# A lower bound that keeps the on-site repulsion, by freezing one spin at a time: the out-of-plane π electrons of the cyanomethyl radical with its C2–N bond stretched to 1.35 Å

The cyanomethyl radical (C₂H₂N, SMILES [CH2]C#N, with its heavy atoms numbered from the left), with its C2–N bond stretched from 1.16 to 1.35 Å. We keep 3 electrons in 3 atom-centred combinations of ROHF/def2-SVP orbitals of the doublet, and freeze the other 18. They are 1 = p(C1), 2 = p(C2), 3 = p(N). Only the Coulomb integrals (pp|qq) are kept, and the mean field of the others is included in h.

H = Σ h_pq E_pq + ½ Σ (pq|rs) (E_pq E_rs − δ_qr E_ps), where E_pq = a†_p↑ a_q↑ + a†_p↓ a_q↓. It is defined by these rounded integrals, in units of 10 millihartree, with h_pq = h_qp and (pq|rs) = (qp|rs) = (rs|pq). Any others are zero.
h11 = −95, h22 = −109, h33 = −102, h12 = −15, h13 = 4, h23 = −15
(11|11) = 59, (11|22) = 33, (11|33) = 19, (22|22) = 63, (22|33) = 34, (33|33) = 71

Proved bounds are rounded outwards, gaps and percentages come from the printed bounds, and a number after “at most” is rounded up. Means, estimates and other approximate numbers below are rounded one at a time, so a list of them can miss its exact total in the last digit, and one that shows as zero may just be small.

The aim is to bound the lowest energy E of 3 electrons from below, by an argument whose matrices have only one row for each orbital. Write n1 = E_11, T12 = E_12 + E_21 and so on, and |A|² = A†A.

## A trial state

For an upper bound use a Gutzwiller state ψ. Start from the determinant with these molecular orbitals, given as unnormalized combinations of orbitals 1 to 3:
two electrons in (10, 9, 10)
one up electron in (−9, 0, 10)
Expand it in occupations of the original orbitals, and multiply each term by g_p for every doubly occupied p, with g = (0.4, 1, 0.4).
Summing exactly over its 9 determinants gives, for the occupations and the main hops,
⟨n1⟩ ≈ 0.99, ⟨n2⟩ ≈ 1.00, ⟨n3⟩ ≈ 1.01, ⟨T12⟩ ≈ 1.32, ⟨T23⟩ ≈ 1.23
The one-electron part of H has the mean −344.45 and the repulsion 97.91, both rounded up, so E ≤ −246.54.

## Dropping the fluctuations

Measure the charges from round values near their means, δn = n − (1, 1, 1), and let W = ½ Σ (pp|qq) δn_p δn_q, summed over all p and q. Then
H − W = −182.5 − 13.5 n1 − 10.5 n2 − 13.5 n3 − 15 T12 + 4 T13 − 15 T23
Call the matrix of this one-electron operator F. Its eigenvalues, rounded down and checked exactly, are −31.22, −17.5 and 11.21. The Coulomb matrix (pp|qq) is positive definite, so dropping W and filling the lowest levels gives Onsager's bound, E ≥ −182.5 − 2·31.22 − 17.5 = −262.44.

That is about 15.90 below the upper bound, and ⟨W⟩ in ψ accounts for 11.76 of it, because hopping keeps the charges fluctuating:
⟨δn1²⟩ ≈ 0.21, ⟨δn2²⟩ ≈ 0.34, ⟨δn3²⟩ ≈ 0.19

## How much on-site repulsion can be kept

The next argument can handle on-site terms ½ u_p δn_p², so take as much of them out of W as leaves the rest a sum of squares. Then Σ u_p c_p² can't exceed Σ (pp|qq) c_p c_q for any charges c that add up to zero. The tightest limits from moving one charge between two orbitals, along with the tightest for each orbital, are
u1 + u2 ≤ 56, u2 + u3 ≤ 66
W is smallest on a pattern of charges near c = (−2, 3, −1), which gives the limit 4 u1 + 9 u2 + u3 ≤ 350.
Each unit of u_p gains about ½ ⟨δn_p²⟩, and the estimates here use unrounded values. Equal values can go up to about 24.9, for an estimated gain of 9.2. By this estimate, it is better to spend where the fluctuation is largest for its coefficient in these limits. Within the limits from every possible c, we maximize a weighted sum of the √(u_p + ū), where ū is the limit for equal values. We try weighting by the fluctuations, and then by how fast each u_p raises the next argument's bound, and keep the u with the higher bound. Tuning numerically gives
u = (40, 14, 50), with an estimated gain of 11.4.
The δn add up to zero, so eliminate δn3 from W′ = W − ½ Σ u_p δn_p² and complete the square in each of the others in turn. The weights are about 1.0 and 0.75, both positive, so W′ ≥ 0, and dropping it leaves a Hubbard model.

## Freezing one spin at a time

Let z_p = n_p − 1 and s_pσ = 2 a†_pσ a_pσ − 1, which is ±1. Then ½ u_p z_p² = Δ_p (1 + s_p↑ s_p↓), with Δ = u/4. Following Langer and Mattis, give half of this interaction to each spin. The up electrons then move in a potential ±Δ_p that the down electrons set:
K↑ = Σ M_pq (a†_p↑ a_q↑ − ½ δ_pq), with M_pq = f_pq + δ_pq Δ_p s_p↓,
and likewise for K↓. Off the diagonal, f = F. On it, f_pp = F_pp − u_p z̄_p − μ − v_p, where z̄ = z − δn is roughly the mean of z, and μ is a chemical potential, which is tuned, and usually puts zero between the filled and empty eigenvalues of f, or near a half-filled one. The terms v_p z_p are held back to cancel ones that the squares will produce, so v is adjusted to match those, both before and after the squares are rounded. Take
Δ = (10, 3.5, 12.5)
z̄ = (0, 0, 0)
μ = −16
v = (−0.2, 0.2, −0.3)
Then f has the diagonal (2.7, 5.3, 2.8). The constant gains tr F + Σ Δ + ½ Σ u z̄² + μ Σ z, and becomes −182.5 − 37.5 + 26 = −194. So
H ≥ K↑ + K↓ − 194 − 0.2 z1 + 0.2 z2 − 0.3 z3

For two vectors χ and φ, let C = Σ χ_p a_p↑ and B = Σ (Mφ)_p a_p↑. The s_p↓ commute with every a_q↑, so B†B + BB† is just |Mφ|², and the terms with six fermion operators cancel between these two squares:
|wC + B|² + |wC† − B†|² = w² |χ|² + |Mφ|² + w ([C†, B] + [B†, C])
If the χ and φ run over dual bases, the commutators add up to 4K↑. Since s² = 1, |Mφ|² = φ·Qφ + 2 Σ Δ_p φ_p (fφ)_p s_p↓, where Q = f² + Δ². So, dividing by 4w and adding the two spins,
K↑ + K↓ ≥ −Σ (w |χ|² + φ·Qφ/w)/2 − Σ r_p z_p, with r_p = Δ_p Σ φ_p (fφ)_p/w,
where the unlabelled sums run over the basis, and each member has its own w > 0. Call the first sum the cost. The lower triangle of Q, rounded, is
1: 348
2: −180, 490
3: 247, −182, 405

## Choosing the basis

The simplest choice makes χ = φ each orbital in turn, with w = √Q_pp. The cost is then about 18.7 + 22.1 + 20.1 = 60.9, which would give about −254.9 if the terms in z still cancelled. That wastes the off-diagonal part of Q. Replacing the basis vector φ⁽ᵏ⁾ by φ⁽ᵏ⁾ − x φ⁽ʲ⁾, and χ⁽ʲ⁾ by χ⁽ʲ⁾ + x χ⁽ᵏ⁾, keeps the bases dual. To second order it is best at x = Q_jk/(w_j (w_j + w_k)), where it gains Q_jk²/(2 w_j w_k (w_j + w_k)). These are the pairs with a Q_jk that is not rounded to zero, or the twelve largest if there are more, worked out from the unrounded Q.

| j, k | x | estimated gain |
| --- | --- | --- |
| 1, 2 | −0.24 | 0.96 |
| 1, 3 | 0.34 | 2.09 |
| 2, 3 | −0.19 | 0.87 |

No basis can bring the cost below the trace of √Q, which is about 57.1. That is reached when Σ w χχᵀ = √Q, so take the χ from completing squares in √Q, which to first order gives the x above. We choose the basis before the last adjustment of v, and so with a Q slightly different from the one shown. The dual vectors φ form a triangular matrix. Round it to one decimal, move entries below its diagonal by 0.1 where that lowers the cost, and drop those that gain almost nothing. The χ are then the exact duals of the φ, and are shown rounded. Each w is near √(φ·Qφ/|χ|²), and each cost (w |χ|² + φ·Qφ/w)/2 is rounded up.

| φ | χ | φ·Qφ | w | cost |
| --- | --- | --- | --- | --- |
| (1, 0, 0) | (1, −0.2, 0.42) | 348.3 | 17 | 20.59 |
| (0.2, 1, 0) | (0, 1, −0.1) | 432 | 21 | 20.9 |
| (−0.4, 0.1, 1) | (0, 0, 1) | 246.2 | 16 | 15.7 |

They give r ≈ (−0.14, 0.20, −0.23). Since |z_p| ≤ 1, what is left of Σ (v_p − r_p) z_p is at least −0.13. Hence
E ≥ −194 − 20.59 − 20.9 − 15.7 − 0.13 = −251.32
which closes 70% of the gap between Onsager's bound and the upper bound.

## Where the slack is

The lower bound is at most 4.78 below the upper bound. Evaluating each nonnegative part in ψ shows where that slack lies.

| part | slack |
| --- | --- |
| W′, the repulsion that was dropped | 0.37 |
| the squares of the first row | 0.83 |
| the squares of the second row | 1.27 |
| the squares of the third row | 2.16 |
| rounding, and the leftover terms in z | 0.15 |

## Result

So −251.32 ≤ E ≤ −246.54 is proved for this Hamiltonian. The window is 4.78 wide (about 48 millihartree). Diagonalizing in floating point gives E ≈ −246.61, which isn't part of the proof.

# The same method for the out-of-plane π electrons of the cyanomethyl radical with its C2–N bond stretched to 1.90 Å

The cyanomethyl radical (C₂H₂N, SMILES [CH2]C#N, with its heavy atoms numbered from the left), with its C2–N bond stretched from 1.16 to 1.90 Å. Bond lengths in Å: C1–C2 1.35. We keep 3 electrons in 3 atom-centred combinations of ROHF/def2-SVP orbitals of the doublet, and freeze the other 18. They are 1 = p(C1), 2 = p(C2), 3 = p(N). Only the Coulomb integrals (pp|qq) are kept, and the mean field of the others is included in h.

H = Σ h_pq E_pq + ½ Σ (pq|rs) (E_pq E_rs − δ_qr E_ps), where E_pq = a†_p↑ a_q↑ + a†_p↓ a_q↓. It is defined by these rounded integrals, in units of 10 millihartree, with h_pq = h_qp and (pq|rs) = (qp|rs) = (rs|pq). Any others are zero.
h11 = −93, h22 = −102, h33 = −89, h12 = −14, h13 = 2, h23 = −5
(11|11) = 60, (11|22) = 33, (11|33) = 16, (22|22) = 62, (22|33) = 26, (33|33) = 70

The aim is to bound the lowest energy E of 3 electrons from below, by an argument whose matrices have only one row for each orbital.

## A trial state

For an upper bound use a Gutzwiller state ψ. Start from the determinant with these molecular orbitals, given as unnormalized combinations of orbitals 1 to 3:
two electrons in (10, 7, 2)
one up electron in (−1, 0, 5)
Expand it in occupations of the original orbitals, and multiply each term by g_p for every doubly occupied p, with g = (0.4, 0.9, 0.3).
Summing exactly over its 9 determinants gives, for the occupations and the main hops,
⟨n1⟩ ≈ 0.99, ⟨n2⟩ ≈ 1.02, ⟨n3⟩ ≈ 1.00, ⟨T12⟩ ≈ 1.75, ⟨T23⟩ ≈ 0.22
The one-electron part of H has the mean −309.89 and the repulsion 83.04, both rounded up, so E ≤ −226.85.

## Dropping the fluctuations

Measure the charges from round values near their means, δn = n − (1, 1, 1), and let W = ½ Σ (pp|qq) δn_p δn_q, summed over all p and q. Then
H − W = −171 − 14 n1 − 12 n2 − 12 n3 − 14 T12 + 2 T13 − 5 T23
Its eigenvalues, rounded down and checked exactly, are −27.3, −13.47 and 2.75. The Coulomb matrix (pp|qq) is positive definite, so dropping W and filling the lowest levels gives Onsager's bound, E ≥ −171 − 2·27.3 − 13.47 = −239.07.

That is about 12.22 below the upper bound, and ⟨W⟩ in ψ accounts for 7.83 of it, because hopping keeps the charges fluctuating:
⟨δn1²⟩ ≈ 0.27, ⟨δn2²⟩ ≈ 0.27, ⟨δn3²⟩ ≈ 0.01

## How much on-site repulsion can be kept

The next argument can handle on-site terms ½ u_p δn_p², so take as much of them out of W as leaves the rest a sum of squares. Then Σ u_p c_p² can't exceed Σ (pp|qq) c_p c_q for any charges c that add up to zero. The tightest limits from moving one charge between two orbitals, along with the tightest for each orbital, are
u1 + u2 ≤ 56, u2 + u3 ≤ 80
W is smallest on a pattern of charges near c = (−3, 4, −1), which gives the limit 9 u1 + 16 u2 + u3 ≤ 698.
Equal values can go up to about 26.8, for an estimated gain of 7.3. Tuning numerically gives
u = (36, 18, 60), with an estimated gain of 7.6.
The δn add up to zero, so eliminate δn3 from W′ = W − ½ Σ u_p δn_p² and complete the square in each of the others in turn. The weights are about 1.0 and 0.75, both positive, so W′ ≥ 0, and dropping it leaves a Hubbard model.

## Freezing one spin at a time

Take
Δ = (9, 4.5, 15)
z̄ = (0, 0, 0)
μ = −14
v = (−0.6, 0.1, 0.6)
Then f has the diagonal (0.6, 1.9, 1.4). The constant gains tr F + Σ Δ + ½ Σ u z̄² + μ Σ z, and becomes −171 − 38 + 28.5 = −180.5. So
H ≥ K↑ + K↓ − 180.5 − 0.6 z1 + 0.1 z2 + 0.6 z3

The lower triangle of Q, rounded, is
1: 281
2: −45, 245
3: 74, −45, 256

## Choosing the basis

The simplest choice makes χ = φ each orbital in turn, with w = √Q_pp. The cost is then about 16.8 + 15.6 + 16.0 = 48.4, which would give about −228.9 if the terms in z still cancelled. That wastes the off-diagonal part of Q. These are the pairs with a Q_jk that is not rounded to zero, or the twelve largest if there are more, worked out from the unrounded Q.

| j, k | x | estimated gain |
| --- | --- | --- |
| 1, 2 | −0.08 | 0.12 |
| 1, 3 | 0.13 | 0.31 |
| 2, 3 | −0.09 | 0.12 |

No basis can bring the cost below the trace of √Q, which is about 47.9. That is reached when Σ w χχᵀ = √Q, so take the χ from completing squares in √Q, which to first order gives the x above.

| φ | χ | φ·Qφ | w | cost |
| --- | --- | --- | --- | --- |
| (1, 0, 0) | (1, −0.1, 0.11) | 281.4 | 17 | 16.97 |
| (0.1, 1, 0) | (0, 1, −0.1) | 238.7 | 15 | 15.54 |
| (−0.1, 0.1, 1) | (0, 0, 1) | 238.4 | 15 | 15.45 |

They give r ≈ (−0.551, 0.048, 0.700). Since |z_p| ≤ 1, what is left of Σ (v_p − r_p) z_p is at least −0.21. Hence
E ≥ −180.5 − 16.97 − 15.54 − 15.45 − 0.21 = −228.67
which closes 85% of the gap between Onsager's bound and the upper bound.

## Where the slack is

The lower bound is at most 1.82 below the upper bound.

| part | slack |
| --- | --- |
| W′, the repulsion that was dropped | 0.27 |
| the squares of the first row | 0.22 |
| the squares of the second row | 0.68 |
| the squares of the third row | 0.41 |
| rounding, and the leftover terms in z | 0.23 |
| rounding of the total and of the rows above | 0.01 |

## Result

So −228.67 ≤ E ≤ −226.85 is proved for this Hamiltonian. The window is 1.82 wide (about 18 millihartree). Diagonalizing in floating point gives E ≈ −226.96, which isn't part of the proof.

# The same method for two Se–H σ bonds of hydrogen selenide with its H2–Se–H3 angle at 75°

Hydrogen selenide (H₂Se, SMILES [SeH2]), with its H2–Se–H3 angle set to 75°. Bond lengths in Å: Se–H2, Se–H3 1.44. We keep 4 electrons in 4 atom-centred combinations of RHF/def2-SVP orbitals, and freeze the other 32. They are 1 = sp(Se→H2), 2 = s(H2), 3 = sp(Se→H3), 4 = s(H3). Only the Coulomb integrals (pp|qq) and the larger exchange integrals (pq|pq) are kept, and the mean field of the others is included in h.

H = Σ h_pq E_pq + ½ Σ (pq|rs) (E_pq E_rs − δ_qr E_ps), where E_pq = a†_p↑ a_q↑ + a†_p↓ a_q↓. It is defined by these rounded integrals, in units of 5 millihartree, with h_pq = h_qp and (pq|rs) = (qp|rs) = (rs|pq). Any others are zero.
h11 = −312, h22 = −305, h33 = −312, h44 = −305, h12 = −58, h13 = −6, h14 = −20, h23 = −20, h24 = −5, h34 = −58
(11|11) = 103, (11|22) = 80, (11|33) = 87, (11|44) = 62, (22|22) = 157, (22|33) = 62, (22|44) = 56, (33|33) = 103, (33|44) = 80, (44|44) = 157
(13|13) = 9

The aim is to bound the lowest energy E of 4 electrons from below, by an argument whose matrices have only one row for each orbital.

## A trial state

For an upper bound use a Gutzwiller state ψ. Start from the determinant with these molecular orbitals, given as unnormalized combinations of orbitals 1 to 4:
two electrons in each of (20, 17, 0, 0) and (0, 0, 20, 17)
Expand it in occupations of the original orbitals, and multiply each term by g_p for every doubly occupied p, with g = (0.7, 0.9, 0.7, 0.9).
Summing exactly over its 16 determinants gives, for the occupations and the main hops,
⟨n1⟩ ≈ 1.03, ⟨n2⟩ ≈ 0.97, ⟨n3⟩ ≈ 1.03, ⟨n4⟩ ≈ 0.97, ⟨T12⟩ ≈ 1.95, ⟨T13⟩ ≈ 0.00, ⟨T14⟩ ≈ 0.00, ⟨T23⟩ ≈ 0.00, ⟨T34⟩ ≈ 1.95
The one-electron part of H has the mean −1460.258 and the repulsion 461.198, both rounded up, so E ≤ −999.06.

## Dropping the fluctuations

Measure the charges from round values near their means, δn = n − (1, 1, 1, 1), and let W = ½ Σ (pp|qq) δn_p δn_q, summed over all p and q. Each exchange integral contributes ½ (pq|pq)(T_pq² − n_p − n_q) to H. Centre its square in the same way, and let
X = 4.5 T13²
Then
H − W − X = −687 − 36 n1 − 28.5 n2 − 36 n3 − 28.5 n4 − 58 T12 − 6 T13 − 20 T14 − 20 T23 − 5 T24 − 58 T34
Its eigenvalues, rounded down and checked exactly, are −115.87, −64.89, 11.38 and 40.36. The Coulomb matrix (pp|qq) is positive definite, so dropping W and X and filling the lowest levels gives Onsager's bound, E ≥ −687 − 2·115.87 − 2·64.89 = −1048.52.

That is about 49.46 below the upper bound, and ⟨W⟩ in ψ accounts for 38.73 of it, because hopping keeps the charges fluctuating:
⟨δn1²⟩ ≈ 0.39, ⟨δn2²⟩ ≈ 0.39, ⟨δn3²⟩ ≈ 0.39, ⟨δn4²⟩ ≈ 0.39

## How much on-site repulsion can be kept

The next argument can handle on-site terms ½ u_p δn_p², so take as much of them out of W as leaves the rest a sum of squares. Then Σ u_p c_p² can't exceed Σ (pp|qq) c_p c_q for any charges c that add up to zero. The tightest limits from moving one charge between two orbitals, along with the tightest for each orbital, are
u1 + u2 ≤ 100, u1 + u3 ≤ 32, u3 + u4 ≤ 100
W is smallest on a pattern of charges near c = (4, −1, −4, 1), which gives the limit 16 u1 + u2 + 16 u3 + u4 ≤ 426.
Equal values can go up to about 12.3, for an estimated gain of 9.6. Tuning numerically gives
u = (4, 72, 4, 72), with an estimated gain of 29.4.
With these values, the rest of W is smallest on a pattern of charges near c = (2, −1, −2, 1), which gives the limit 4 u1 + u2 + 4 u3 + u4 ≤ 186.
The δn add up to zero, so eliminate δn4 from W′ = W − ½ Σ u_p δn_p² and complete the square in each of the others in turn. The weights are about 30, 11 and 0.81, all positive, so W′ ≥ 0, and dropping it leaves a Hubbard model.

## Freezing one spin at a time

Take
Δ = (1, 18, 1, 18)
z̄ = (0, 0, 0, 0)
μ = −30
v = (−0.1, 0.4, 0, 1.2)
Then f has the diagonal (−5.9, 1.1, −6, 0.3). The constant gains tr F + Σ Δ + ½ Σ u z̄² + μ Σ z, and becomes −687 − 129 + 38 = −778. So
H ≥ K↑ + K↓ − 778 − 0.1 z1 + 0.4 z2 + 1.2 z4

The lower triangle of Q, rounded, is
1: 3836
2: 498, 4114
3: 2391, 736, 3837
4: 750, 2313, 551, 4113

## Choosing the basis

The simplest choice makes χ = φ each orbital in turn, with w = √Q_pp. The cost is then about 61.9 + 64.1 + 61.9 + 64.1 = 252.0, which would give about −1030.0 if the terms in z still cancelled. That wastes the off-diagonal part of Q. These are the pairs with a Q_jk that is not rounded to zero, or the twelve largest if there are more, worked out from the unrounded Q.

| j, k | x | estimated gain |
| --- | --- | --- |
| 1, 2 | 0.06 | 0.25 |
| 1, 3 | 0.31 | 6.02 |
| 1, 4 | 0.10 | 0.56 |
| 2, 3 | 0.09 | 0.54 |
| 2, 4 | 0.28 | 5.07 |
| 3, 4 | 0.07 | 0.30 |

No basis can bring the cost below the trace of √Q, which is about 238.5. That is reached when Σ w χχᵀ = √Q, so take the χ from completing squares in √Q, which to first order gives the x above.

| φ | χ | φ·Qφ | w | cost |
| --- | --- | --- | --- | --- |
| (1, 0, 0, 0) | (1, 0, 0.3, 0.1) | 3836 | 59 | 64.96 |
| (0, 1, 0, 0) | (0, 1, 0.1, 0.3) | 4114 | 61 | 67.28 |
| (−0.3, −0.1, 1, 0) | (0, 0, 1, 0) | 2671 | 52 | 51.69 |
| (−0.1, −0.3, 0, 1) | (0, 0, 0, 1) | 3014 | 55 | 54.9 |

They give r ≈ (−0.11, 0.37, −0.04, 1.24). Since |z_p| ≤ 1, what is left of Σ (v_p − r_p) z_p is at least −0.12. Hence
E ≥ −778 − 64.96 − 67.28 − 51.69 − 54.9 − 0.12 = −1016.95
which closes 64% of the gap between Onsager's bound and the upper bound.

## Where the slack is

The lower bound is at most 17.89 below the upper bound.

| part | slack |
| --- | --- |
| W′, the repulsion that was dropped | 9.31 |
| X, the exchange squares | 4.50 |
| the squares of the first row | 1.68 |
| the squares of the second row | 0.36 |
| the squares of the third row | 1.26 |
| the squares of the fourth row | 0.65 |
| rounding, and the leftover terms in z | 0.14 |
| rounding of the total and of the rows above | −0.01 |

## Result

So −1016.95 ≤ E ≤ −999.06 is proved for this Hamiltonian. The window is 17.89 wide (about 89 millihartree). Diagonalizing in floating point gives E ≈ −999.64, which isn't part of the proof.

# The same method for one C–H σ bond and one C–O σ bond of the cation C[CH+]O with its C1–C2–O–H8 dihedral at 60°

The cation C₂H₅O⁺ (SMILES C[CH+]O, with its heavy atoms numbered from the left), turned about its C2–O bond so that the dihedral C1–C2–O–H8 is 60° (from 0°). Bond lengths in Å: C2–O 1.25; C2–H7 1.10. We keep 4 electrons in 4 atom-centred combinations of RHF/cc-pVDZ orbitals, and freeze the other 20. They are 1 = sp(C2→O), 2 = sp(O→C2), 3 = sp(C2→H7), 4 = s(H7). Only the Coulomb integrals (pp|qq) and the larger exchange integrals (pq|pq) are kept, and the mean field of the others is included in h.

H = Σ h_pq E_pq + ½ Σ (pq|rs) (E_pq E_rs − δ_qr E_ps), where E_pq = a†_p↑ a_q↑ + a†_p↓ a_q↓. It is defined by these rounded integrals, in units of 5 millihartree, with h_pq = h_qp and (pq|rs) = (qp|rs) = (rs|pq). Any others are zero.
h11 = −473, h22 = −527, h33 = −478, h44 = −355, h12 = −132, h13 = −12, h14 = −8, h23 = −13, h24 = −13, h34 = −81
(11|11) = 161, (11|22) = 121, (11|33) = 131, (11|44) = 75, (22|22) = 225, (22|33) = 86, (22|44) = 58, (33|33) = 169, (33|44) = 102, (44|44) = 159
(13|13) = 12

The aim is to bound the lowest energy E of 4 electrons from below, by an argument whose matrices have only one row for each orbital.

## A trial state

For an upper bound use a Gutzwiller state ψ. Start from the determinant with these molecular orbitals, given as unnormalized combinations of orbitals 1 to 4:
two electrons in each of (19, 25, 0, 0) and (0, 0, 5, 4)
Expand it in occupations of the original orbitals, and multiply each term by g_p for every doubly occupied p, with g = (0.9, 0.9, 0.85, 0.85).
Summing exactly over its 16 determinants gives, for the occupations and the main hops,
⟨n1⟩ ≈ 0.76, ⟨n2⟩ ≈ 1.24, ⟨n3⟩ ≈ 1.19, ⟨n4⟩ ≈ 0.81, ⟨T12⟩ ≈ 1.93, ⟨T13⟩ ≈ 0.00, ⟨T23⟩ ≈ 0.00, ⟨T24⟩ ≈ 0.00, ⟨T34⟩ ≈ 1.94
The one-electron part of H has the mean −2280.94 and the repulsion 637.89, both rounded up, so E ≤ −1643.05.

## Dropping the fluctuations

Measure the charges from round values near their means, δn = n − (0.8, 1.2, 1.2, 0.8), and let W = ½ Σ (pp|qq) δn_p δn_q, summed over all p and q. Each exchange integral contributes ½ (pq|pq)(T_pq² − n_p − n_q) to H. Centre its square in the same way, and let
X = 6 T13²
Then
H − W − X = −953.44 − 68.3 n1 − 123.1 n2 − 76.1 n3 − 55.3 n4 − 132 T12 − 12 T13 − 8 T14 − 13 T23 − 13 T24 − 81 T34
Its eigenvalues, rounded down and checked exactly, are −236.58, −141.31, 15.75 and 39.32. The Coulomb matrix (pp|qq) is positive definite, so dropping W and X and filling the lowest levels gives Onsager's bound, E ≥ −953.44 − 2·236.58 − 2·141.31 = −1709.22.

That is about 66.17 below the upper bound, and ⟨W⟩ in ψ accounts for 56.08 of it, because hopping keeps the charges fluctuating:
⟨δn1²⟩ ≈ 0.43, ⟨δn2²⟩ ≈ 0.43, ⟨δn3²⟩ ≈ 0.41, ⟨δn4²⟩ ≈ 0.41

## How much on-site repulsion can be kept

The next argument can handle on-site terms ½ u_p δn_p², so take as much of them out of W as leaves the rest a sum of squares. Then Σ u_p c_p² can't exceed Σ (pp|qq) c_p c_q for any charges c that add up to zero. The tightest limits from moving one charge between two orbitals, along with the tightest for each orbital, are
u1 + u2 ≤ 144, u1 + u3 ≤ 68, u3 + u4 ≤ 124
W is smallest on a pattern of charges near c = (3, −1, −3, 1), which gives the limit 9 u1 + u2 + 9 u3 + u4 ≤ 508.
Equal values can go up to about 25.1, for an estimated gain of 21.0. Tuning numerically gives
u = (12, 96, 8, 86), with an estimated gain of 42.3.
With these values, the rest of W is smallest on a pattern of charges near c = (3, −2, −3, 2), which gives the limit 9 u1 + 4 u2 + 9 u3 + 4 u4 ≤ 940.
The δn add up to zero, so eliminate δn4 from W′ = W − ½ Σ u_p δn_p² and complete the square in each of the others in turn. The weights are about 36, 17 and 1.6, all positive, so W′ ≥ 0, and dropping it leaves a Hubbard model.

## Freezing one spin at a time

Take
Δ = (3, 24, 2, 21.5)
z̄ = (−0.2, 0.2, 0.2, −0.2)
μ = −70
v = (0.6, −7, −0.5, 3.6)
Then f has the diagonal (3.5, −65.3, −7.2, 28.3). The constant gains tr F + Σ Δ + ½ Σ u z̄² + μ Σ z, and becomes −953.44 − 322.8 + 50.5 + 4.04 = −1221.7. So
H ≥ K↑ + K↓ − 1221.7 + 0.6 z1 − 7 z2 − 0.5 z3 + 3.6 z4

The lower triangle of Q, rounded, is
1: 17653
2: 8418, 22602
3: 2408, 3580, 6930
4: 2434, 2590, −1444, 8057

## Choosing the basis

The simplest choice makes χ = φ each orbital in turn, with w = √Q_pp. The cost is then about 132.9 + 150.3 + 83.2 + 89.8 = 456.2, which would give about −1677.9 if the terms in z still cancelled. That wastes the off-diagonal part of Q. These are the pairs with a Q_jk that is not rounded to zero, or the twelve largest if there are more, worked out from the unrounded Q.

| j, k | x | estimated gain |
| --- | --- | --- |
| 1, 2 | 0.22 | 6.26 |
| 1, 3 | 0.08 | 1.21 |
| 1, 4 | 0.08 | 1.12 |
| 2, 3 | 0.10 | 2.19 |
| 2, 4 | 0.07 | 1.04 |
| 3, 4 | −0.10 | 0.81 |

No basis can bring the cost below the trace of √Q, which is about 443.6. That is reached when Σ w χχᵀ = √Q, so take the χ from completing squares in √Q, which to first order gives the x above.

| φ | χ | φ·Qφ | w | cost |
| --- | --- | --- | --- | --- |
| (1, 0, 0, 0) | (1, 0.2, 0.12, 0.096) | 17653 | 129 | 137.03 |
| (−0.2, 1, 0, 0) | (0, 1, 0.1, 0.08) | 19941 | 140 | 142.37 |
| (−0.1, −0.1, 1, 0) | (0, 0, 1, −0.2) | 6303 | 78 | 80.97 |
| (−0.1, −0.1, 0.2, 1) | (0, 0, 0, 1) | 7083 | 84 | 84.17 |

They give r ≈ (0.6381, −6.9936, −0.5012, 3.6345). Since |z_p| ≤ 1, what is left of Σ (v_p − r_p) z_p is at least −0.09. Hence
E ≥ −1221.7 − 137.03 − 142.37 − 80.97 − 84.17 − 0.09 = −1666.33
which closes 65% of the gap between Onsager's bound and the upper bound.

## Where the slack is

The lower bound is at most 23.28 below the upper bound.

| part | slack |
| --- | --- |
| W′, the repulsion that was dropped | 13.83 |
| X, the exchange squares | 6.27 |
| the squares of the first row | 0.60 |
| the squares of the second row | 0.51 |
| the squares of the third row | 1.13 |
| the squares of the fourth row | 0.82 |
| rounding, and the leftover terms in z | 0.12 |

## Result

So −1666.33 ≤ E ≤ −1643.05 is proved for this Hamiltonian. The window is 23.28 wide (about 116 millihartree). Diagonalizing in floating point gives E ≈ −1643.50, which isn't part of the proof.